Exactly solvable pieces for the spin-1/2 Heisenberg model on a 1/4-depleted triangular lattice, J = (1, 1, 1, 1)

Spins 1/2 sit on an infinite triangular lattice with 1/4 of its sites removed. Its 2D cell has six sites (A1, A2, B1, B2, C1, C2), and C1(1,0) is C1 shifted by (1,0) cells. Each cell's 13 bonds form four symmetry classes:
class 1, J₁ = 1: A1–A2 (making dimers)
class 2, J₂ = 1: B1–C1(1,0), B1–C2, B2–C1, B2–C2(0,−1) (making chains)
class 3, J₃ = 1: A1–B1, A1–B2, A2–B1, A2–B2 (making squares)
class 4, J₄ = 1: A1–C1, A1–C2, A2–C1(1,0), A2–C2(0,−1) (making chains)
H = Σ J Sᵢ·Sⱼ counts each bond once, with ħ = 1. Bound the ground-state energy per site, e.

Decimal bounds are rounded outwards (lower ones down, upper ones up). Gaps and percentages come from the printed numbers.

Let cₖ be the mean of ⟨S·S⟩ over class k. The classes have 1/6, 2/3, 2/3 and 2/3 bonds per site, so e = (1/6)c₁ + (2/3)c₂ + (2/3)c₃ + (2/3)c₄. An operator inequality on a small piece, averaged over its symmetry copies, constrains c₁, c₂, c₃ and c₄ in any state. Minimizing e under such constraints gives a lower bound. A piece's sites are numbered as listed, and a sum of spins shares its letter with its quantum number.

Single bonds allow −3/4 ≤ c₁, c₂, c₃, c₄ ≤ 1/4, so e ≥ −13/8, with the optimum c = (−3/4, −3/4, −3/4, −3/4).

Stars.
(a) On the four-arm star {B1, A1, A2, C2, C1(1,0)}, K = S₂+S₃+S₄+S₅ and T = S₁+K give S₁·K = (1/2)T(T+1) − (1/2)K(K+1) − 3/8, with minimum −3/2 at (K, T) = (2, 3/2) (next −1 at (1, 1/2), then 0 at (0, 1/2)). Its bonds 1–4, 1–5 (class 2) and 1–2, 1–3 (class 3) give 2c₂ + 2c₃ ≥ −3/2, which the last optimum's −3 violates.
(b) The four-arm star {C1, A1, B2, A2(−1,0), B1(−1,0)} has the levels of (a). Its bonds 1–3, 1–5 (class 2) and 1–2, 1–4 (class 4) give 2c₂ + 2c₄ ≥ −3/2, which the last optimum's −3 violates.
(c) On the five-arm star {A1, A2, B1, B2, C1, C2}, K = S₂+…+S₆ and T = S₁+K give S₁·K = (1/2)T(T+1) − (1/2)K(K+1) − 3/8, with minimum −7/4 at (K, T) = (5/2, 2) (next −5/4 at (3/2, 1), then −3/4 at (1/2, 0)). Its bonds 1–2 (class 1), 1–3, 1–4 (class 3) and 1–5, 1–6 (class 4) give c₁ + 2c₃ + 2c₄ ≥ −7/4, which the last optimum's −15/4 violates.
By (a), (b) and (c), e = (1/6)(2c₂ + 2c₃) + (1/6)(2c₂ + 2c₄) + (1/6)(c₁ + 2c₃ + 2c₄) ≥ −1/4 − 1/4 − 7/24 = −19/24, now at c = (−3/4, −1/2, −1/4, −1/4).

Simplices.
(d) On the triangle {A1, B2, C1}, T = S₁+S₂+S₃ gives S₁·S₂ + S₁·S₃ + S₂·S₃ = (1/2)T(T+1) − 9/8, with minimum −3/4 at T = 1/2 (next 3/4 at 3/2). Its bonds 2–3 (class 2), 1–2 (class 3) and 1–3 (class 4) give c₂ + c₃ + c₄ ≥ −3/4, which the last optimum's −1 violates.
By c₁ ≥ −3/4 and (d), e = (1/6)c₁ + (2/3)(c₂ + c₃ + c₄) ≥ −1/8 − 1/2 = −5/8, now at c = (−3/4, −1/2, 0, −1/4).

Complete multipartite pieces gain nothing, as c = (−3/4, −1/2, 0, −1/4) still satisfies both inequalities kept for these pieces: 4c₃ ≥ −2, from equal weights on the square {A1, A2, B1, B2} (opposite corners first); and c₁ + c₂ + c₃ + c₄ ≥ −2, from equal weights on the square {A1, B1, A2, C2} (opposite corners first).

Pieces with weighted inner bonds.
(e) On the bow tie {C1, A1, B2, A2(−1,0), B1(−1,0)}, K = S₂+S₃, L = S₄+S₅, M = K+L and T = S₁+M give 2S₁·M + S₄·S₅ + S₂·S₃ = T(T+1) − M(M+1) + (1/2)L(L+1) + (1/2)K(K+1) − 9/4, with minimum −5/2 at (K, L, M, T) = (0, 1, 1, 1/2) and (1, 1, 2, 3/2) (next −3/2 at (0, 0, 0, 1/2) and (1, 1, 1, 1/2)), up to swapping like groups of sites. Its bonds 1–3, 1–5 (class 2), 2–3, 4–5 (class 3) and 1–2, 1–4 (class 4), counted with their weights, give 4c₂ + 2c₃ + 4c₄ ≥ −5/2, which the last optimum's −3 violates.
The new optimum also rests on a piece of an earlier kind.
(f) The triangle {A1, A2, B1} has the levels of (d). Its bonds 1–2 (class 1) and 1–3, 2–3 (class 3) give c₁ + 2c₃ ≥ −3/4, which the last optimum's −3/4 just meets.
By (f) and (e), e = (1/6)(c₁ + 2c₃) + (1/6)(4c₂ + 2c₃ + 4c₄) ≥ −1/8 − 5/12 = −13/24, now at c = (−3/4, −1/2, 0, −1/8).

Trial states give upper bounds.
Point the spins in a plane, with A1 at 0°, A2 at 160°, B1 at 260°, B2 at 260°, C1 at 130°, C2 at 130°, and turn them by 260° and 100° per cell along the two axes. Then c₁ = (1/4)cos 160°, c₂ = (1/4)cos 130°, c₃ = (1/4)cos 100° and c₄ = (1/4)cos 130°, so e ≤ −0.2823.
Put A2, C1 and C2 down and A1, B1 and B2 up in every cell. Then 1 of 1, 4 of 4, 2 of 4 and 2 of 4 bonds are antiparallel, so c = (−1/4, −1/4, 0, 0) and e ≤ −5/24 < −0.2083.
On each antiparallel bond, with i up and j down, now apply exp(−2iθ SˣᵢSʸⱼ), and write s = sin θ, u = cos θ. These gates commute, and a partner of spin S shortens a site's mean spin by u^(2S). Summing 2S over a site's partners gives m = 3. With g = uᵐ⁻¹, a gated bond's ⟨S·S⟩ is multiplied by gᵢgⱼ + s(gᵢ + gⱼ), and any other's by u^(2S) for each partner that its ends don't share:
  c₁ = −(1/4)u⁴ − (1/2)su²
  c₂ = −(1/4)u⁴ − (1/2)su²
  c₃ = (1/8)u² − (1/8)u⁴ − (1/4)su²
  c₄ = −(1/4)su²
At s = 0.43, c ≈ (−0.34134, −0.34134, −0.06878, −0.08762) and e ≤ −0.3887.
Or isolate the braced square {A1, B1, A2, C2} and the bond {B2, C1}, repeated in every cell. Rotation-averaged ground states make all other bonds vanish. On {A1, B1, A2, C2}, K = S₃+S₄ and T = S₁+S₂+K give S₁·S₂ + S₁·K + S₂·K = (1/2)T(T+1) − (1/2)K(K+1) − 3/4, with minimum −7/4 at (K, T) = (1, 0). So e ≤ (−7/4 − 3/4)/6 = −5/12 < −0.4166.

Each row keeps the pieces above it, except in the last column. Gaps run from the exact fractions above to the −5/12 of the product of pieces, relative to its magnitude.
pieces added | inequalities kept for these pieces (the strongest for each left side) | e ≥ | gap | e ≥ from these and single bonds
single bonds | 8 | −1.6250 | 290% | −1.6250
stars | 20 | −0.7917 | 90% | −0.7917
simplices | 2 | −0.6250 | 50% | −0.6250
complete multipartite pieces | 2 | −0.6250 | 50% | −1.3334
pieces with weighted inner bonds | 60 | −0.5417 | 30% | −0.5417
The last column also rests on:
  2c₁ + 4c₃ ≥ −3/2, from weights 2 (3–4) and 1 (1–3, 1–4, 2–3, 2–4) on the braced square {B1, B2, A1, A2}
  for complete multipartite pieces, e = (1/2)c₂ + (1/2)c₄ + (1/8)(4c₃) + (1/6)(c₁ + c₂ + c₃ + c₄) ≥ −3/8 − 3/8 − 1/4 − 1/3 = −4/3
  for pieces with weighted inner bonds, e = (1/12)(2c₁ + 4c₃) + (1/6)(4c₂ + 2c₃ + 4c₄) ≥ −1/8 − 5/12 = −13/24
Of the inequalities kept in all rows together, 75 aren't printed above, as no bound in the table needs them.

So −0.5417 ≤ e ≤ −0.4166. With e ≤ −5/12, single bonds and the lettered inequalities force c₃ ≥ −0.500.

Varying J₄ alone also uses:
  2c₂ + c₃ + 4c₄ ≥ −9/4, from weights 2 (1–2, 1–3, 1–4) and 1 (3–4) on the tailed triangle {C1, A2(−1,0), A1, B2}
  c₁ + 4c₂ + 4c₃ ≥ −11/4, from weights 2 (1–2, 1–3, 1–4, 1–5) and 1 (4–5) on the 5-site piece {B1, C2, C1(1,0), A1, A2}
  2c₂ + 4c₃ + 4c₄ ≥ −5/2, from weights 2 (1–2, 1–3, 1–4, 1–5) and 1 (2–3, 4–5) on the bow tie {A1, B1, C2, B2, C1}
  3c₁ + c₂ + 4c₃ + 6c₄ ≥ −4, from weights 3 (1–2, 1–3, 1–4, 1–5) and 1 (3–4, 3–5) on the 5-site piece {A1, C1, B1, A2, C2}
  2c₁ + 2c₂ + 4c₃ + 4c₄ ≥ −3, from weights 2 (1–2, 1–3, 1–4, 1–5, 1–6) and 1 (3–4, 5–6) on the 6-site piece {A1, A2, B1, C2, B2, C1}
The bound is then a broken line:
J₄ | optimal c | e ≥
0 to 1 | (−3/4, −1/2, 0, −1/8) | −11/24 − (1/12)J₄
1 to 4/3 | (−1/4, −1/4, −1/4, −1/4) | −3/8 − (1/6)J₄
4/3 to 14/9 | (−1/4, −1/8, −1/8, −7/16) | −5/24 − (7/24)J₄
14/9 to 2 | (−7/36, −1/12, −1/12, −1/2) | −31/216 − (1/3)J₄